A sum of squares for free fermions on a star with six arms

The c are fermion operators, and n = c†c. There are N particles. Enclose the lowest eigenvalue E₀ of
  H = −2n₁ − (c†₁c₂ + c†₁c₃ + c†₁c₄ + c†₁c₅ + c†₁c₆ + c†₁c₇ + h.c.); N = 2

Bounds are rounded outwards (lower ones down, upper ones up). Unless stated otherwise, percentages come from the rounded numbers as printed.

The aim is to write the energy as a constant plus squares A†A, whose means cannot be negative. H is unchanged by complex conjugation and the site permutations (2 3 4 5 6 7) and (2 3). Average the ground state over the group that these generate, and write ≃ between operators that then have equal means. Then H ≃ −2n₁ − 12c†₁c₂. Take
  A₁ = 5c₁ − 3c₂ − 3c₃ − 3c₄ − 3c₅ − 3c₆ − 3c₇
    A₁†A₁ = 25n₁ + 9n₂ + 9n₃ + 9n₄ + 9n₅ + 9n₆ + 9n₇ − (15c†₁c₂ + 15c†₁c₃ + 15c†₁c₄ + 15c†₁c₅ + 15c†₁c₆ + 15c†₁c₇ − 9c†₂c₃ − 9c†₂c₄ − 9c†₂c₅ − 9c†₂c₆ − 9c†₂c₇ − 9c†₃c₄ − 9c†₃c₅ − 9c†₃c₆ − 9c†₃c₇ − 9c†₄c₅ − 9c†₄c₆ − 9c†₄c₇ − 9c†₅c₆ − 9c†₅c₇ − 9c†₆c₇ + h.c.) ≃ 25n₁ + 54n₂ − 180c†₁c₂ + 270c†₂c₃
  A₂ = 11c†₁ + 3c†₂ + 3c†₃ + 3c†₄ + 3c†₅ + 3c†₆ + 3c†₇
    A₂†A₂ = 175 − 121n₁ − 9n₂ − 9n₃ − 9n₄ − 9n₅ − 9n₆ − 9n₇ − (33c†₁c₂ + 33c†₁c₃ + 33c†₁c₄ + 33c†₁c₅ + 33c†₁c₆ + 33c†₁c₇ + 9c†₂c₃ + 9c†₂c₄ + 9c†₂c₅ + 9c†₂c₆ + 9c†₂c₇ + 9c†₃c₄ + 9c†₃c₅ + 9c†₃c₆ + 9c†₃c₇ + 9c†₄c₅ + 9c†₄c₆ + 9c†₄c₇ + 9c†₅c₆ + 9c†₅c₇ + 9c†₆c₇ + h.c.) ≃ 175 − 121n₁ − 54n₂ − 396c†₁c₂ − 270c†₂c₃
Let W = A₁†A₁ + A₂†A₂, and compare it with the energy term by term:
operator | coefficient in W | in 48H
c†₁c₂ | −180 − 396 = −576 | −576
n₁ | 25 − 121 = −96 | −96
n₂ | 54 − 54 = 0 | 0
c†₂c₃ | 270 − 270 = 0 | 0
1 | 175 | 0
So 48H ≃ W − 175. As ⟨W⟩ ≥ 0, E₀ ≥ −175/48 ≥ −3.6459.

For an upper bound, fill the orthogonal orbitals (2, 2, −1, −1, 1, 0, 3) and (3, 0, 2, 2, 1, 1, −1). Then γᵢⱼ = ⟨c†ᵢcⱼ⟩ is the sum of vᵢvⱼ/|v|² over the orbitals v, so γ₁₁ = 13/20, γ₂₂ = γ₁₂ = γ₁₃ = γ₁₄ = 1/5, γ₃₃ = γ₄₄ = γ₁₅ = 1/4, γ₅₅ = 1/10, γ₆₆ = 1/20, γ₇₇ = 1/2, γ₁₆ = γ₁₇ = 3/20. This gives −6·(1/5) − 2·(1/4) − 4·(3/20) = −23/10 from the hopping and −2·(13/20) = −13/10 from the site terms. So ⟨H⟩ = −18/5 = −3.6.

Hence −3.6459 ≤ E₀ ≤ −3.6, a gap of 2.0% of the energy that the trial state gains by hopping (2.3). Numerically (uncertified) E₀ ≈ −3.6458, so the upper bound has over 99% of the slack. Of the unrounded lower bound's slack in the ground state, in shares rounded to add up, the squares in turn hold 69%, 31%.